A particle in a wavy disc with the harmonics 2, 3 and 6

A hard wall follows (ρ cos t, ρ sin t), with ρ = 1 − 0.15 cos 2t + 0.05 cos 3t + 0.05 cos 6t. Bound the lowest eigenvalue λ of the continuum −∇² inside.

Bounds, including those on the sums u and v, are rounded outwards (lower ones down, upper ones up). Percentages come from the printed bounds.

The area is 1.01375π, so Faber–Krahn gives λ ≥ 5.704. In polar coordinates, these two sums solve −∇²ψ = k²ψ exactly, for k = 2.39 and 2.54:

u = J₀(2.39r) + 0.03 J₁(2.39r) cos θ − 0.43 J₂(2.39r) cos 2θ + 0.3 J₃(2.39r) cos 3θ + 0.61 J₅(2.39r) cos 5θ + 14 J₆(2.39r) cos 6θ
v = J₀(2.54r) + 0.03 J₁(2.54r) cos θ − 0.45 J₂(2.54r) cos 2θ + 0.25 J₃(2.54r) cos 3θ + 0.04 J₄(2.54r) cos 4θ + 0.81 J₅(2.54r) cos 5θ + 7.5 J₆(2.54r) cos 6θ

Along the part of the wall that symmetry doesn't repeat, with each term rounded to three decimals and left out if that gives zero:

t | r | u on the wall | v on the wall
0° | 0.950 | 0.072 + 0.016 − 0.176 + 0.052 + 0.008 + 0.035 = 0.007 | −0.004 + 0.016 − 0.195 + 0.050 + 0.003 + 0.013 + 0.026 = −0.091
15° | 0.905 | 0.130 + 0.016 − 0.144 + 0.033 + 0.002 = 0.037 | 0.056 + 0.016 − 0.161 + 0.032 + 0.001 + 0.003 = −0.053
30° | 0.875 | 0.172 + 0.015 − 0.080 − 0.005 − 0.022 = 0.080 | 0.098 + 0.014 − 0.090 − 0.001 − 0.008 − 0.016 = −0.003
45° | 0.965 | 0.053 + 0.011 − 0.038 − 0.006 = 0.020 | −0.023 + 0.011 − 0.037 − 0.003 − 0.010 = −0.062
60° | 1.075 | −0.082 + 0.007 + 0.098 − 0.069 + 0.007 + 0.069 = 0.030 | −0.156 + 0.006 + 0.106 − 0.065 − 0.002 + 0.012 + 0.051 = −0.048
75° | 1.095 | −0.104 + 0.004 + 0.172 − 0.051 + 0.014 = 0.035 | −0.177 + 0.003 + 0.186 − 0.048 + 0.002 + 0.024 = −0.010
90° | 1.100 | −0.110 + 0.199 − 0.078 = 0.011 | −0.183 + 0.215 + 0.004 − 0.058 = −0.022
105° | 1.165 | −0.179 − 0.003 + 0.177 + 0.057 − 0.018 = 0.034 | −0.246 − 0.003 + 0.189 + 0.053 + 0.003 − 0.032 = −0.036
120° | 1.175 | −0.188 − 0.006 + 0.103 + 0.082 − 0.010 + 0.112 = 0.093 | −0.255 − 0.005 + 0.109 + 0.077 − 0.003 − 0.017 + 0.083 = −0.011
135° | 1.035 | −0.036 − 0.011 + 0.045 + 0.008 = 0.006 | −0.111 − 0.010 + 0.043 − 0.003 + 0.014 = −0.067
150° | 0.875 | 0.172 − 0.015 − 0.080 + 0.005 − 0.022 = 0.060 | 0.098 − 0.014 − 0.090 − 0.001 + 0.008 − 0.016 = −0.015
165° | 0.835 | 0.227 − 0.017 − 0.131 − 0.027 − 0.001 = 0.051 | 0.155 − 0.016 − 0.148 − 0.026 + 0.001 − 0.002 = −0.036
180° | 0.850 | 0.206 − 0.017 − 0.155 − 0.040 − 0.005 + 0.018 = 0.007 | 0.133 − 0.017 − 0.174 − 0.039 + 0.002 − 0.008 + 0.014 = −0.089

A fine grid with a bound on the second derivative proves u ≥ 0.0059 and v ≤ −0.0027 on the whole wall. As v(0) = 1, a nodal domain of v lies inside, so λ ≤ 2.54² = 6.4516. If u were negative somewhere inside, that nodal domain would have the level 2.39², and so by Faber–Krahn an area of at least 1.012π. For r ≤ 0.1, |Jₘ(x)| ≤ (x/2)ᵐ/m! gives u ≥ J₀(0.239) − 0.007 > 0. The remaining area 1.00375π is too small. So u is positive, and by Barta λ ≥ 2.39² = 5.7121. Linear programs for the coefficients, which must leave a margin for the gaps in the grid, give:

highest order | lower | upper | gap/upper | time
0 | 4.09 | 8.32 | 51% | 0.2 s
1 | 4.42 | 7.94 | 44% | 0.4 s
2 | 4.91 | 6.72 | 27% | 0.4 s
4 | 5.50 | 6.55 | 16% | 0.5 s
7 | 5.81 | 6.34 | 8.4% | 0.7 s
11 | 5.99 | 6.19 | 3.2% | 1.0 s
17 | 6.058 | 6.113 | 0.90% | 1.5 s

The best lower bound, 6.058, beats Faber–Krahn by 6.2%.